Gap of an XYZ ferromagnet at its factorizing field on the Shastry–Sutherland lattice

Spins ½ sit on the Shastry–Sutherland lattice (each site has 4 axial bonds and 1 diagonal bond). H sums a term h over the bonds: P + (1/2)Q, where P projects on 2|↑↑⟩ − 3|↓↓⟩ and Q on the singlet. Bound the least nonzero level Δ in the limit of large tori.

All bounds are rounded outwards (lower ones down, upper ones up). The percentage width comes from the printed bounds.

In Pauli matrices, h = 3/8 − (37/104)XX′ + (11/104)YY′ + (1/8)ZZ′ − (5/52)(Z + Z′). The two uniform products of |↑⟩ ± (√6/3)|↓⟩ have zero energy, and overlap by 1/5 per site.

Upper bounds. Call one ground state's spin 0 and the orthogonal spin 1. Then h gives 01 the energy 37/52 and 11 the energy 1/13, with amplitude 11/52 for 01 ↔ 10 and −√6/13 for 01 ↔ 11. Waves of a few flips become orthogonal to both ground states on large tori. One flip spread evenly over all sites costs 5 × 12/13 = 60/13. The normalized uniform waves of one flip, two on axial bonds and two on diagonal bonds have the matrix [[60/13,−4√3/13,−2√3/13], [−4√3/13,311/52,11/26], [−2√3/13,11/26,75/13]], whose lowest level gives Δ ≤ 4.43. The best one-flip Bloch wave found gives Δ ≤ 2.93. Bloch waves of all configurations within 1 move of one flip (14 per cell, 0.05 s) give 2.90, and 99.1% of the best one's weight is on single flips. Allowing up to 4 moves gains nothing in the first 3 digits.

Lower bounds come from H² ≥ γH. In H², products of disjoint bonds are ≥ 0, and adjacent ones obey {h,h′} ≥ −c(h + h′), with c set by the worse parity sector of three spins:
on ↓↑↑, ↑↓↑, ↑↑↓, ↓↓↓: h + h′ = [[29,−13,0,−24], [−13,26,−13,0], [0,−13,29,−24], [−24,0,−24,72]]/52, {h,h′} = [[416,−377,745,−1176], [−377,338,−377,624], [745,−377,416,−1176], [−1176,624,−1176,2592]]/2704, c = 0.2182 ≤ 0.219
Also (1/2)h ≤ h² ≤ h. So each bond is left with γ = 1/2 − 8 × 0.219 ≈ −1.3, which proves nothing.

Knabe's argument squares the star of bonds at each site, which counts each adjacent pair once and each h² twice. The star of 5 has gap ≥ 0.624. Then each bond is left with γ = 0.624 + 0.624 − 1, and Δ ≥ 0.248.
The triangles of bonds have gap 55/52. Square each instead, correct the count of h², and pay c for the adjacent pairs left over. Then the weakest bonds, the axial ones, are left with γ = 1 × 55/52 − 6 × 0.219 ≈ −0.26, which proves nothing.

A semidefinite program instead splits H² − γH, sharing out its nearby products and each P and Q among clusters so that every cluster's operator is ≥ 0:
clusters added | shapes so far | unknown weights | Δ ≥ | seconds
three connected sites | 4 | 12 | 0.0874 | 0.04
a site with its neighbours and all their mutual bonds | 5 | 38 | 1.18 | 0.09
loops of 3 and 4 sites | 6 | 42 | 1.65 | 0.1
all connected sets of 4 | 20 | 171 | 1.65 | 0.3
all connected sets of 5 | 72 | 1005 | 2.62 | 3
Without the products of disjoint bonds, the last row would give 1.11.

So 2.62 ≤ Δ ≤ 2.90, a width of 9.7% of the upper bound.